Ising model on the pyrochlore lattice, with J₁, J₂, J₃ and J₃′

The infinite pyrochlore lattice has sites (0,0,0), (1,1,0), (1,0,1), (0,1,1), repeated with periods (2,2,0), (2,0,2) and (0,2,2), with metric R² = x² + y² + z². Each site has a spin σ = ±1, and H = Σ J σᵢσⱼ, counting each pair once, with couplings labelled by symmetry class.

class | R² | example | pairs per site
1 | 2 | (0,0,0) to (1,1,0) | 3
2 | 6 | (0,0,0) to (2,−1,1) | 6
3 | 8 | (0,0,0) to (−2,2,0), no site at its midpoint | 3
3′ | 8 | (0,0,0) to (2,2,0), a site at its midpoint | 3

Bound the ground-state energy per site, E₀, for (J₁, J₂, J₃, J₃′) = (4, 4, −1, 3), (5, 1, −2, 2), (−4, 1, 1, −1), (−4, 1, 1, 1), (6, 2, 2, 1), (−3, −1, 1, −1), (4, 2, −1, −1) and (3, 1, 1, 2).

With spatial averages C = ⟨σᵢσⱼ⟩, the energy per site is E = 3J₁C₁ + 6J₂C₂ + 3J₃C₃ + 3J₃′C₃′. An inequality that holds in every state of a small cluster can be averaged over all the cluster's symmetry images. That makes it a linear constraint on these moments in any configuration, periodic or not. Below, a, b, c, … are the values on a cluster's sites, in order, and brackets give the classes of their pairs. Each step adds a constraint that the last optimum violates, and minimizes E again. The steps were picked from a wider search, with the final certificate known.

For (4, 4, −1, 3), E = 12C₁ + 24C₂ − 3C₃ + 9C₃′. Term by term, E ≥ −48 at the moments (C₁, C₂, C₃, C₃′) = (−1, −1, 1, −1).
On the right triangle a (0,0,0), b (2,2,0), c (1,0,1) [ac in class 1; bc in 2; ab in 3′], ⟨(a+b+c)²⟩ = 3 + 2C₁ + 2C₂ + 2C₃′ ≥ 1, as the sum is odd, so L₁ = 1 + C₁ + C₂ + C₃′ ≥ 0. It was −2 at the last optimum; now linear programming gives E ≥ −30 at (−1, −1, 1, 1).
On the equilateral triangle a (2,2,0), b (1,0,1), c (3,1,2) [all pairs in class 2], (a+b+c)² ≥ 1 gives L₂ = 1 + 3C₂ ≥ 0. It was −2; now E ≥ −20 at (−1, −1/3, 1, 1/3).
On (0,0,0), (1,1,0), (2,2,0) [ab, bc in 1; ac in 3′], (a+b+c)² ≥ 1 gives L₃ = 1 + 2C₁ + C₃′ ≥ 0. It was −2/3; now E ≥ −18 at (−1/3, −1/3, 1, −1/3).
On a (2,1,−1), b (0,0,0), c (2,2,0), d (1,0,1), e (0,1,1) [ac, bd, be, de in 1; ab, ad, cd, ce in 2; ae, bc in 3′], ⟨(a+b+c+d+e)²⟩ = 5 + 8C₁ + 8C₂ + 4C₃′ ≥ 1, so L₄ = 1 + 2C₁ + 2C₂ + C₃′ ≥ 0. It was −2/3; now E ≥ −16 at (1/3, −1/3, 1, −1).
On a (1,1,0), b (2,2,0), c (1,0,1), d (3,2,1), e (2,0,2) [ab, ac, bd, ce in 1; ad, ae, bc, de in 2; be, cd in 3], ⟨(a−b−c+d+e)²⟩ = 5 − 8C₁ + 8C₂ − 4C₃ ≥ 1, so L₅ = 1 − 2C₁ + 2C₂ − C₃ ≥ 0. It was −4/3; now E ≥ −12 at (−1/3, −1/3, 1, 1/3).
The certificate is E + 12 = 9L₄ + 3L₅, in which no term is negative. From above, a search of periodic cells suggests σ = −1 only at (0,0,0), (−2,2,0), (3,3,0), (1,0,1), (0,1,1), (3,2,1), (2,3,1), (0,−2,2), (1,−1,2), (−2,0,2), (−1,1,2), (0,−1,3), (−1,0,3), (2,1,3), (1,2,3), (1,1,4), with periods (4,4,0), (4,0,4), (0,4,4) (32-site cell). Per cell 48 of 96, 96 of 192, 0 of 96 and 96 of 96 pairs are antiparallel, and the moments are (0, 0, 1, −1), so E₀ = −12.
Relative to the ordering energy (a uniformly random configuration’s energy minus this one’s), 12, the gap went 300%, 150%, 67%, 50%, 33%, 0, and dropping one constraint reopens it to 50% (L₄) or 33% (L₅). The simpler choice of σ = −1 only at (0,0,0), (3,3,0), (0,4,0), (1,5,0), (1,0,1), (0,1,1), (2,3,1), (1,4,1), with periods (2,0,2), (2,4,−2), (−2,4,2) (16-site cell) has moments (1/6, −1/6, 1/3, −2/3), so the certificate's nonzero term is L₄ = 1/3, and it lies 9·(1/3) = 3 above the lower bound.

For (5, 1, −2, 2), E = 15C₁ + 6C₂ − 6C₃ + 6C₃′. With L₁ to L₅, E ≥ −15 at (−1, 0, 1, 1).
On (0,0,0), (1,1,0), (1,0,1) [all pairs in class 1], (a+b+c)² ≥ 1 gives L₆ = 1 + 3C₁ ≥ 0. It was −2; now E ≥ −13 at (−1/3, 0, 1, −1/3).
On a (2,1,−1), b (0,0,0), c (1,1,0), d (2,2,0), e (0,1,1) [ac, ad, bc, be, cd, ce in 1; ab, de in 2; ae, bd in 3′], ⟨(a+b+c+d+e)²⟩ = 5 + 12C₁ + 4C₂ + 4C₃′ ≥ 1, so L₇ = 1 + 3C₁ + C₂ + C₃′ ≥ 0. It was −1/3; now E ≥ −12 at (0, 0, 1, −1).
The certificate is E + 12 = (3/2)L₃ + (3/2)L₄ + 3L₇ + 6(1 − C₃). Take σ = −1 only at (0,0,0), (−2,2,0), (3,3,0), (1,0,1), (0,1,1), (3,2,1), (2,3,1), (0,−2,2), (1,−1,2), (−2,0,2), (−1,1,2), (0,−1,3), (−1,0,3), (2,1,3), (1,2,3), (1,1,4), with periods (4,4,0), (4,0,4), (0,4,4) (32-site cell). Per cell 48 of 96, 96 of 192, 0 of 96 and 96 of 96 pairs are antiparallel, which matches the optimum, so E₀ = −12.
Relative to the ordering energy, 12, the gap went 25%, 8.3%, 0, and dropping one constraint reopens it to 8.3% (L₇). Dropping just L₃ or L₄ costs nothing. For general couplings the multipliers are (12J₃′ − 3J₁ − 6J₂)/2 on L₃, (6J₂ + 6J₃′ − 3J₁)/2 on L₄, 3J₁ − 6J₃′ on L₇ and −3J₃ on (1 − C₃). Varying J₃ alone, the proof holds for J₃ ≤ 0.

For (−4, 1, 1, −1), E = −12C₁ + 6C₂ + 3C₃ − 3C₃′. With L₁ to L₇, E ≥ −18 at (1, 0, −1, 1).
On (−1,−1,0), (0,0,0), (1,0,1) [ab, bc in 1; ac in 2], (a−b+c)² ≥ 1 gives L₈ = 1 − 2C₁ + C₂ ≥ 0. It was −1; now E ≥ −12 at (1, 1, −1, 1).
On (0,0,0), (2,2,0), (2,0,2) [bc in 3; ab, ac in 3′], (b+c−a)² ≥ 1 gives L₉ = 1 + C₃ − 2C₃′ ≥ 0. It was −2; now E ≥ −9 at (1, 1, −1, 0).
On (0,0,0), (−2,2,0), (−2,0,2) [all pairs in class 3], (a+b+c)² ≥ 1 gives L₁₀ = 1 + 3C₃ ≥ 0. It was −2; now E ≥ −8 at (1, 1, −1/3, 1/3).
The certificate is E + 8 = 6L₈ + (3/2)L₉ + (1/2)L₁₀. Take σ = −1 only at (0,0,0), (1,1,0), (2,2,0), (3,3,0), (1,0,1), (0,1,1), (3,2,1), (0,3,3), with periods (2,0,2), (2,4,−2), (−2,4,2) (16-site cell). Per cell 12 of 48, 48 of 96, 32 of 48 and 16 of 48 pairs are antiparallel, and the moments are (1/2, 0, −1/3, 1/3), so E₀ = −8.
Relative to the ordering energy, 8, the gap went 125%, 50%, 13%, 0, and dropping one constraint reopens it to 50% (L₈), 25% (L₉) or 13% (L₁₀). The simpler choice of σ = +1 only where x + y − z ≡ 0 mod 8 (8-site cell) has moments (1/2, 0, 0, 1/2), so the certificate's nonzero term is L₁₀ = 1, and it lies (1/2)·1 = 1/2 above the lower bound.

For (−4, 1, 1, 1), E = −12C₁ + 6C₂ + 3C₃ + 3C₃′. With L₁ to L₁₀, E ≥ −10 at (1, 1, −1/3, −1).
On the sites of L₉, (a+b+c)² ≥ 1 gives L₁₁ = 1 + C₃ + 2C₃′ ≥ 0. It was −4/3; now E ≥ −8 at (1, 1, −1/3, −1/3).
The certificate is E + 8 = 6L₈ + (1/2)L₁₀ + (3/2)L₁₁. Take σ = −1 only where y ≡ 0, 1 mod 4 (8-site cell). Per cell 8 of 24, 32 of 48, 16 of 24 and 16 of 24 pairs are antiparallel, and the moments are (1/3, −1/3, −1/3, −1/3), so E₀ = −8.
Relative to the ordering energy, 8, the gap went 25%, 0, and dropping one constraint reopens it to 50% (L₈), 13% (L₁₀) or 25% (L₁₁). The simpler choice of σ = +1 everywhere has moments (1, 1, 1, 1), so the certificate's nonzero terms are L₁₀ = 4 and L₁₁ = 4, and it lies (1/2)·4 + (3/2)·4 = 8 above the lower bound.

For (6, 2, 2, 1), E = 18C₁ + 12C₂ + 6C₃ + 3C₃′. With L₁ to L₁₁, E ≥ −11 at (−1/3, −1/3, −1/3, 1/3).
On a (1,1,0), b (2,2,0), c (1,0,1), d (0,1,1), e (2,0,2) [ab, ac, ad, cd, ce in 1; ae, bc, bd, de in 2; be in 3], ⟨(a+b+c+d+e)²⟩ = 5 + 10C₁ + 8C₂ + 2C₃ ≥ 1, so L₁₂ = 2 + 5C₁ + 4C₂ + C₃ ≥ 0. It was −4/3; now E ≥ −25/3 at (−5/27, −5/27, −1/3, −7/27).
On a (0,0,0), b (1,1,0), c (2,2,0), d (1,0,1), e (0,1,1), f (2,0,2), g (0,2,2) [ab, ad, ae, bc, bd, be, de, df, eg in 1; bf, bg, cd, ce, dg, ef in 2; cf, cg, fg in 3; ac, af, ag in 3′], ⟨(a+b+c+d+e+f+g)²⟩ = 7 + 18C₁ + 12C₂ + 6C₃ + 6C₃′ ≥ 1, so L₁₃ = 1 + 3C₁ + 2C₂ + C₃ + C₃′ ≥ 0. It was −14/27; now E ≥ −7 at (−1/3, 0, −1/3, 1/3).
The certificate is E + 7 = (1/4)L₆ + (3/4)L₉ + (3/4)L₁₂ + (9/2)L₁₃. Take σ = −1 only at (0,0,0), (1,5,0), (1,0,1), (3,2,1), (2,3,1), (0,5,1), (0,2,2), (1,3,2), with periods (2,0,2), (2,4,−2), (−2,4,2) (16-site cell). Per cell 32 of 48, 48 of 96, 32 of 48 and 16 of 48 pairs are antiparallel, which matches the optimum, so E₀ = −7.
Relative to the ordering energy, 7, the gap went 57%, 19%, 0, and dropping one constraint reopens it to 2.2% (L₆), 9.5% (L₁₂) or 19% (L₁₃). Dropping just L₉ costs nothing. For general couplings the multipliers are (4J₁ − 9J₂ − 2J₃ − J₃′)/4 on L₆, (6J₃ − 3J₂ − 3J₃′)/4 on L₉, (9J₂ − 6J₃ − 3J₃′)/4 on L₁₂ and (6J₃ + 3J₃′ − 3J₂)/2 on L₁₃. Varying J₃ alone, the proof holds for 3/2 ≤ J₃ ≤ 5/2.

For (−3, −1, 1, −1), E = −9C₁ − 6C₂ + 3C₃ − 3C₃′. With L₁ to L₁₃, E ≥ −17 at (1, 1, −1/3, 1/3).
On the sites of L₁, (a+b−c)² ≥ 1 gives L₁₄ = 1 − C₁ − C₂ + C₃′ ≥ 0. It was −2/3; now E ≥ −15 at (1, 1, 1, 1).
The certificate is E + 15 = 3L₉ + 3L₁₄ + 6(1 − C₁) + 3(1 − C₂). Take σ = +1 everywhere. Per cell 0 of 12, 0 of 24, 0 of 12 and 0 of 12 pairs are antiparallel, which matches the optimum, so E₀ = −15.
Relative to the ordering energy, 15, the gap went 13%, 0, and dropping one constraint reopens it to 27% (L₉) or 13% (L₁₄). As C₃′ = 1 + L₁₄ − (1 − C₁) − (1 − C₂), and C₃′ ≤ 1 always, any configuration within ε of E₀ has 1 − (1/3)ε ≤ C₃′ ≤ 1.

For (4, 2, −1, −1), E = 12C₁ + 12C₂ − 3C₃ − 3C₃′. With L₁ to L₁₄, E ≥ −14 at (−1/3, −1/3, 1, 1).
The certificate is E + 14 = 4L₂ + 4L₆ + 3(1 − C₃) + 3(1 − C₃′). Take σ = −1 only where x ≡ 0 mod 2 (4-site cell). Per cell 8 of 12, 16 of 24, 0 of 12 and 0 of 12 pairs are antiparallel, which matches the optimum, so E₀ = −14.
For general couplings the multipliers are 2J₂ on L₂, J₁ on L₆, −3J₃ on (1 − C₃) and −3J₃′ on (1 − C₃′). Varying J₂ alone, the proof holds for J₂ ≥ 0.

For (3, 1, 1, 2), E = 9C₁ + 6C₂ + 3C₃ + 6C₃′. With L₁ to L₁₄, E ≥ −14/3 at (−1/9, −1/9, 1/9, −5/9).
On a (2,1,−1), b (1,2,−1), c (0,0,0), d (1,1,0), e (2,2,0), f (1,0,1), g (0,1,1), k (3,2,1), l (2,3,1), m (2,0,2), o (0,2,2), add these lines, whose means follow the arrows:
  4(ae + be + cd + cf + cg + de) + 3ab + 2(ad + bd + df + dg + fg + fm + go) + kl → 42C₁
  4(ef + eg) + 3(ac + bc) + 2(af + bg + dm + do + fo + gm) + ak + bl − (km + lo) → 26C₂
  4(em + eo) + 3mo → 11C₃
  8ce + 5(cm + co) + 2(ag + bf) + al + bk → 24C₃′
  am + bo − (ko + lm) → 0, in a further class 4, with R² = 10
  ao + bm − (ck + cl) → 0, in a further class 5, with R² = 14
Over 2¹¹ states the least sum is −17, so L₁₅ = 17 + 42C₁ + 26C₂ + 11C₃ + 24C₃′ ≥ 0. It was −8/3; now E ≥ −17/4 at (1/12, −1/3, −1/6, −5/12).
On a cluster of 14 sites, optimized weights (not listed), checked on all 2¹⁴ states, give L₁₆ = 23 + 59C₁ + 40C₂ + 16C₃ + 32C₃′ ≥ 0. It was −17/12; now E ≥ −102/25 at (−1/5, 3/25, −7/25, −9/25).
On a (2,0,−2), b (0,2,−2), c (0,−1,−1), d (−1,0,−1), e (3,0,−1), f (2,1,−1), g (1,2,−1), k (0,3,−1), l (0,0,0), m (1,1,0), o (2,2,0), p (2,−1,1), r (1,0,1), s (0,1,1), t (−1,2,1), u (3,2,1), v (2,3,1), w (2,0,2), β (0,2,2), add:
  8(fg + fo + go + lr + ls + rs) + 5(fm + gm + lm + mo + mr + ms) + 2(af + bg + cl + dl + ef + gk + ou + ov + pr + rw + st + sβ) → 102C₁
  5(fl + fr + gl + gs + or + os) + 2(ag + am + bf + bm + cm + cr + dm + ds + em + eo + fu + gv + km + ko + lp + lt + mp + mt + mu + mv + mw + mβ + rβ + sw) → 78C₂
  4(ab + al + bl + cf + cp + dg + dt + er + eu + fp + gt + ks + kv + ow + oβ + ru + sv + wβ) → 72C₃
  13(fs + gr + lo) + 6(ao + bo + cs + dr + eg + fk + fv + gu + lw + lβ + ps + rt) → 111C₃′
Over 2¹⁹ states the least sum is −69, so L₁₇ = 23 + 34C₁ + 26C₂ + 24C₃ + 37C₃′ ≥ 0. It was −18/25; now E ≥ −2562/629 at (−97/629, 33/629, −71/629, −279/629).
The certificate is E + 2562/629 = (276/629)L₁₁ + (33/629)L₁₅ + (69/629)L₁₆ + (6/629)L₁₇. Take σ = −1 only where 2x + y ≡ 0, 1 mod 4 (8-site cell). Per cell 16 of 24, 16 of 48, 16 of 24 and 16 of 24 pairs are antiparallel, and the moments are (−1/3, 1/3, −1/3, −1/3), so −2562/629 ≤ E₀ ≤ −4. The gap, (69/629)·(2/3) = 46/629, comes from L₁₆ = 2/3. The search did not close it.
Relative to the ordering energy, 4, the gap went 17%, 6.3%, 2.0%, 1.8%, and dropping one constraint widens it to 3.9% (L₁₁), 2.3% (L₁₅), 3.9% (L₁₆) or 2.0% (L₁₇). The simpler choice of σ = −1 only where x ≡ 0 mod 2 (4-site cell) has moments (−1/3, −1/3, 1, 1), so the certificate's nonzero terms are L₁₁ = 4, L₁₅ = 88/3, L₁₆ = 38 and L₁₇ = 64, and it lies (276/629)·4 + (33/629)·(88/3) + (69/629)·38 + (6/629)·64 = 5078/629 above the lower bound.

The searches whose results were kept took 2 s.